Frustrating spins 1/2 and 1 on a 10-site fragment of the triangular lattice

Sites 1, 3…8 have spin s = 1; sites 2, 9, 10 have spin s = 1/2. H = Σ J Sᵢ·Sⱼ over 12 bonds:
J = 1 on 1–2, 2–3, 5–9, 6–9, 7–10, 8–10
J = −1 on 3–4, 4–5, 4–8
J = x on 1–3, 5–6, 7–8
As x rises from 0, bound the first point x* at which the ground state's total spin changes.

Bounds are rounded outwards (lower ones down, upper ones up), and the intercepts and slopes of the states' lines are rounded up. Percentages come from the printed bounds.

Write H = A + xB. For x ≤ 0, Lieb–Mattis applies to the sublattices {1,3…8} and {2,9,10}, of spins 7×1 = 7 and 3×1/2 = 3/2, so S = 11/2. Let E be the lowest energy with S = 11/2, and F that of the other 8 sectors. Certified diagonalization (0.5 s) gives, at x = 0:
S | multiplets | energy ≥ | slope ⟨B⟩ ≤
3/2 | 708 | −6.010 | 0.323
5/2 | 707 | −6.508 | 0.683
7/2 | 525 | −6.808 | 1.542
9/2 | 300 | −7.087 | 2.308
11/2 | 131 | −7.323 | 2.972
13/2 | 42 | −4.903 | 2.988
15/2 | 9 | −2.463 | 2.997
17/2 | 1 | −0.001 | 3.001
The one sector left out has energy ≥ −5.440.

Split B into solvable pieces:
  S₁·S₃ ≥ −1×(1 + 1) = −2; likewise S₅·S₆ and S₇·S₈
So B ≥ −3×2 = −6. By Weyl, F ≥ −7.087 − 6x while E's state at x = 0 gives E ≤ −7.322 + 2.972x, so x* ≥ 0.235/8.972 ≥ 0.0261.

E and F are concave, so they lie above their chords and below their states' lines ⟨A⟩ + x⟨B⟩. The spin holds while one of E's lines is under F's chords, and has changed once one of F's lines is under E's chords. A coarse scan first finds the spin changed at x = 0.5, so start there.
x = 0.5: E ≥ −5.847 with line −7.303 + 2.915x, and F ≥ −6.995 (S = 5/2) with line −5.844 − 2.299x.
  −7.322 + 2.972x minus F's chord is −0.235 at 0 and 1.159 at 0.5, so x* ≥ 0.5×0.235/1.394 ≥ 0.084.
  −5.844 − 2.299x minus E's chord is 1.479 at 0 and −1.1465 at 0.5, so x* ≤ 0.5×1.479/2.6255 ≤ 0.29.
x = 0.2: E ≥ −6.729 with line −7.32 + 2.959x, and F ≥ −6.665 (S = 9/2) with line −7.043 + 1.895x.
  [0, 0.2] is safe: at worst, at 0.2, −6.728 < −6.665.
  −7.32 + 2.959x minus F's chord is −0.0632 at 0.2 and 1.1545 at 0.5, so x* ≥ 0.2 + 0.3×0.0632/1.2177 ≥ 0.215.
  −7.043 + 1.895x minus E's chord is 0.065 at 0.2 and −0.2485 at 0.5, so x* ≤ 0.2 + 0.3×0.065/0.3135 ≤ 0.263.
x = 0.29: E ≥ −6.463 with line −7.318 + 2.951x, and F ≥ −6.601 (S = 5/2) with line −6.209 − 1.346x.
  −7.32 + 2.959x minus F's chord is −0.0632 at 0.2 and 0.13911 at 0.29, so x* ≥ 0.2 + 0.09×0.0632/0.20231 ≥ 0.228.
  −6.209 − 1.346x minus E's chord is 0.2508 at 0.2 and −0.13634 at 0.29, so x* ≤ 0.2 + 0.09×0.2508/0.38714 ≤ 0.259.
x = 0.25: E ≥ −6.582 with line −7.319 + 2.955x, and F ≥ −6.573 (S = 9/2) with line −7.017 + 1.782x.
  [0.2, 0.25] is safe: at worst, at 0.25, −6.580 < −6.573.
  −7.318 + 2.951x minus F's chord is −0.00725 at 0.25 and 0.13879 at 0.29, so x* ≥ 0.25 + 0.04×0.00725/0.14604 ≥ 0.2519.
  −6.209 − 1.346x minus E's chord is 0.0365 at 0.25 and −0.13634 at 0.29, so x* ≤ 0.25 + 0.04×0.0365/0.17284 ≤ 0.2585.
x = 0.26: E ≥ −6.5516 with line −7.3193 + 2.9534x, and F ≥ −6.5628 (S = 5/2) with line −6.2633 − 1.1513x.
  −7.3193 + 2.9534x minus F's chord is −0.00795 at 0.25 and 0.011384 at 0.26, so x* ≥ 0.25 + 0.01×0.00795/0.019334 ≥ 0.2541.
  −6.2633 − 1.1513x minus E's chord is 0.030875 at 0.25 and −0.011038 at 0.26, so x* ≤ 0.25 + 0.01×0.030875/0.041913 ≤ 0.2574.
x = 0.255: E ≥ −6.5663 with line −7.3195 + 2.9539x, and F ≥ −6.5637 (S = 9/2) with line −7.0151 + 1.7707x.
  [0.25, 0.255] is safe: at worst, at 0.255, −6.566 < −6.564.
  −7.3195 + 2.9539x minus F's chord is −0.0025555 at 0.255 and 0.011314 at 0.26, so x* ≥ 0.255 + 0.005×0.0025555/0.0138695 ≥ 0.2559.
x = 0.257: E ≥ −6.5604 with line −7.3194 + 2.9537x, and F ≥ −6.5602 (S = 9/2) with line −7.0139 + 1.7662x.
  [0.255, 0.257] is safe: at worst, at 0.257, −6.5603 < −6.5602.
  −7.3195 + 2.9539x minus F's chord is −0.0001477 at 0.257 and 0.011314 at 0.26, so x* ≥ 0.257 + 0.003×0.0001477/0.0114617 ≥ 0.2570.
  −6.2633 − 1.1513x minus E's chord is 0.0012159 at 0.257 and −0.011038 at 0.26, so x* ≤ 0.257 + 0.003×0.0012159/0.0122539 ≤ 0.2573.

So 0.2570 ≤ x* ≤ 0.2573. The width is 0.12% of the lower end, and Weyl's bound reached 10% of that end. To first order in x, S = 9/2 would cross at (−7.087 + 7.323)/(2.972 − 2.308) ≈ 0.355. Classical spins start to cant near 0.250. Further diagonalization finds a ground state with S = 5/2 at x = 0.258, 0.5 and 1; S = 1/2 at x = 1.5, 2, 3, 5 and 10.